A rational local energy for a cosine potential between two walls

(a) A particle on 0 < θ < π, with ψ = 0 at both ends, has H = −d²/dθ² + V with V = −4 cos 2θ + 6 cos 3θ (ħ²/2m = 1). E₀ is its lowest energy. Bound E₀ by Barta's inequality, with a polynomial factor in the positive function, and by a trial state.
(b) As in (a), with V = −6 cos 2θ + 6 cos 3θ.
(c) As in (a), with V = −10 cos 2θ + 6 cos 3θ.

Bounds are rounded outwards (lower ones down, upper ones up). Gaps and percentages come from the rounded numbers as printed.

(a) Writing ψ = f(θ) sin θ turns H into −∇² + V on f, where ∇²f = f″ + 2f′ cot θ, with weight sin²θ, and V gains the constant 1. With c = cos θ ∈ [−1, 1] and the constant 1 included, V = 24c³ − 8c² − 18c + 5.

If f > 0 and U = Hf/f, the energy of any gf is ∫f²(g′² + Ug²) with the same weight, so E₀ ≥ inf U.

Take f = 1 − c/2. Then
  f′ = (1/2) sin θ
  ∇²f = 3c/2
  U = (−12c⁴ + 28c³ + c² − 22c + 5)/(1 − c/2)
  (2 − c)(U + 8) = −24c⁴ + 56c³ + 2c² − 52c + 26 = (c + 1)[(c − 2/3)²(48 − 24c) + (14/3 − 10c/3)] ≥ 0
so E₀ ≥ −8.

Take f = 1 + 7c/3 + 7c²/3. It is positive, as 7c²/3 + 7c/3 + 1 = (7/3)(c + 1/2)² + 5/12. Then
  f′ = (−14c/3 − 7/3) sin θ
  ∇²f = −56c²/3 − 7c + 14/3
  U = (56c⁵ + 112c⁴/3 − 110c³/3 − 59c²/3 + 2c/3 + 1/3)/(1 + 7c/3 + 7c²/3)
  (7c² + 7c + 3)(U + 2) = 168c⁵ + 112c⁴ − 110c³ − 45c² + 16c + 7 = (c + 1)[168(c² − c/6 − 1/5)² + (121/28)(c − 14/55)² + 1769c²/420] ≥ 0
so E₀ ≥ −2.

Upper bound, from the last function. Averaging over the normalized measure, ⟨cⁿ⁺²⟩/⟨cⁿ⟩ = (n + 1)/(n + 4) and odd moments vanish, so ⟨c²⟩ = 1/4, ⟨c⁴⟩ = 1/8 and ⟨c⁶⟩ = 5/64. Then
  norm = ⟨49c⁴/9 + 98c³/9 + 91c²/9 + 14c/3 + 1⟩ = 49/72 + 91/36 + 1 = 101/24
  kinetic = ⟨−196c⁴/9 − 196c³/9 + 49c²/3 + 196c/9 + 49/9⟩ = −49/18 + 49/12 + 49/9 = 245/36
  potential = ⟨392c⁷/3 + 1960c⁶/9 + 518c⁵/9 − 413c⁴/3 − 1268c³/9 − 373c²/9 + 16c/3 + 5⟩ = 1225/72 − 413/24 − 373/36 + 5 = −50/9
and E₀ ≤ (245/36 − 50/9)/(101/24) = 30/101 < 0.30.

So −2.00 ≤ E₀ ≤ 0.30, a gap of 23% of the zero-point energy (10.0). Numerically (uncertified) E₀ ≈ 0.008. On the same scale the lower bounds −8.00 and −2.00 miss it by 80% and 20%, and the upper by 2.9%.

(b) With c = cos θ ∈ [−1, 1] and the constant 1 included, V = 24c³ − 12c² − 18c + 7.

Take f = 1 − c/2. Then
  f′ = (1/2) sin θ
  ∇²f = 3c/2
  U = (−12c⁴ + 30c³ − 3c² − 23c + 7)/(1 − c/2)
  (2 − c)(U + 10) = −24c⁴ + 60c³ − 6c² − 56c + 34 = (c + 1)[(c − 2/3)²(52 − 24c) + (98/9 − 10c)] ≥ 0
so E₀ ≥ −10.

Take f = 1 + 12c/5 + 2c². It is positive, as 2c² + 12c/5 + 1 = 2(c + 3/5)² + 7/25. Then
  f′ = (−4c − 12/5) sin θ
  ∇²f = −16c² − 36c/5 + 4
  U = (48c⁵ + 168c⁴/5 − 204c³/5 − 126c²/5 + 6c + 3)/(1 + 12c/5 + 2c²)
  (10c² + 12c + 5)(U + 3) = 240c⁵ + 168c⁴ − 204c³ − 96c² + 66c + 30 = (c + 1)[(c + 1/2)²[208(c − 3/4)² + 32c²] + 3(c − 1/2)²] ≥ 0
so E₀ ≥ −3.

Upper bound, from the last function. Averaging over the normalized measure, ⟨cⁿ⁺²⟩/⟨cⁿ⟩ = (n + 1)/(n + 4) and odd moments vanish, so ⟨c²⟩ = 1/4, ⟨c⁴⟩ = 1/8 and ⟨c⁶⟩ = 5/64. Then
  norm = ⟨4c⁴ + 48c³/5 + 244c²/25 + 24c/5 + 1⟩ = 1/2 + 61/25 + 1 = 197/50
  kinetic = ⟨−16c⁴ − 96c³/5 + 256c²/25 + 96c/5 + 144/25⟩ = −2 + 64/25 + 144/25 = 158/25
  potential = ⟨96c⁷ + 912c⁶/5 + 1176c⁵/25 − 3668c⁴/25 − 3552c³/25 − 752c²/25 + 78c/5 + 7⟩ = 57/4 − 917/50 − 188/25 + 7 = −461/100
and E₀ ≤ (158/25 − 461/100)/(197/50) = 171/394 < 0.44.

So −3.00 ≤ E₀ ≤ 0.44, a gap of 28% of the zero-point energy (12.4). Numerically (uncertified) E₀ ≈ 0.352. On the same scale the lower bounds −10.00 and −3.00 miss it by 83% and 27%, and the upper by 0.71%.

(c) With c = cos θ ∈ [−1, 1] and the constant 1 included, V = 24c³ − 20c² − 18c + 11.

Take f = 1 − c/2. Then
  f′ = (1/2) sin θ
  ∇²f = 3c/2
  U = (−12c⁴ + 34c³ − 11c² − 25c + 11)/(1 − c/2)
  (2 − c)(U + 14) = −24c⁴ + 68c³ − 22c² − 64c + 50 = (c + 1)[(1 − c)[(1 − c)(44 − 24c) + 2] + 4] ≥ 0
so E₀ ≥ −14.

Take f = 1 + 5c/2 + 2c². It is positive, as 2c² + 5c/2 + 1 = 2(c + 5/8)² + 7/32. Then
  f′ = (−4c − 5/2) sin θ
  ∇²f = −16c² − 15c/2 + 4
  U = (48c⁵ + 20c⁴ − 62c³ − 27c² + 17c + 7)/(1 + 5c/2 + 2c²)
  (4c² + 5c + 2)(U + 6) = 96c⁵ + 40c⁴ − 124c³ − 30c² + 64c + 26 = (c + 1)[96(c² − 7c/24 − 1/2)² + (119/6)(c + 30/119)² + 88/119] ≥ 0
so E₀ ≥ −6.

Upper bound, from the last function. Averaging over the normalized measure, ⟨cⁿ⁺²⟩/⟨cⁿ⟩ = (n + 1)/(n + 4) and odd moments vanish, so ⟨c²⟩ = 1/4, ⟨c⁴⟩ = 1/8 and ⟨c⁶⟩ = 5/64. Then
  norm = ⟨4c⁴ + 10c³ + 41c²/4 + 5c + 1⟩ = 1/2 + 41/16 + 1 = 65/16
  kinetic = ⟨−16c⁴ − 20c³ + 39c²/4 + 20c + 25/4⟩ = −2 + 39/16 + 25/4 = 107/16
  potential = ⟨96c⁷ + 160c⁶ − 26c⁵ − 221c⁴ − 301c³/2 + 11c²/4 + 37c + 11⟩ = 25/2 − 221/8 + 11/16 + 11 = −55/16
and E₀ ≤ (107/16 − 55/16)/(65/16) = 4/5 = 0.8.

So −6.0 ≤ E₀ ≤ 0.8, a gap of 41% of the zero-point energy (16.4). Numerically (uncertified) E₀ ≈ 0.40. On the same scale the lower bounds −14.0 and −6.0 miss it by 88% and 39%, and the upper by 2.4%.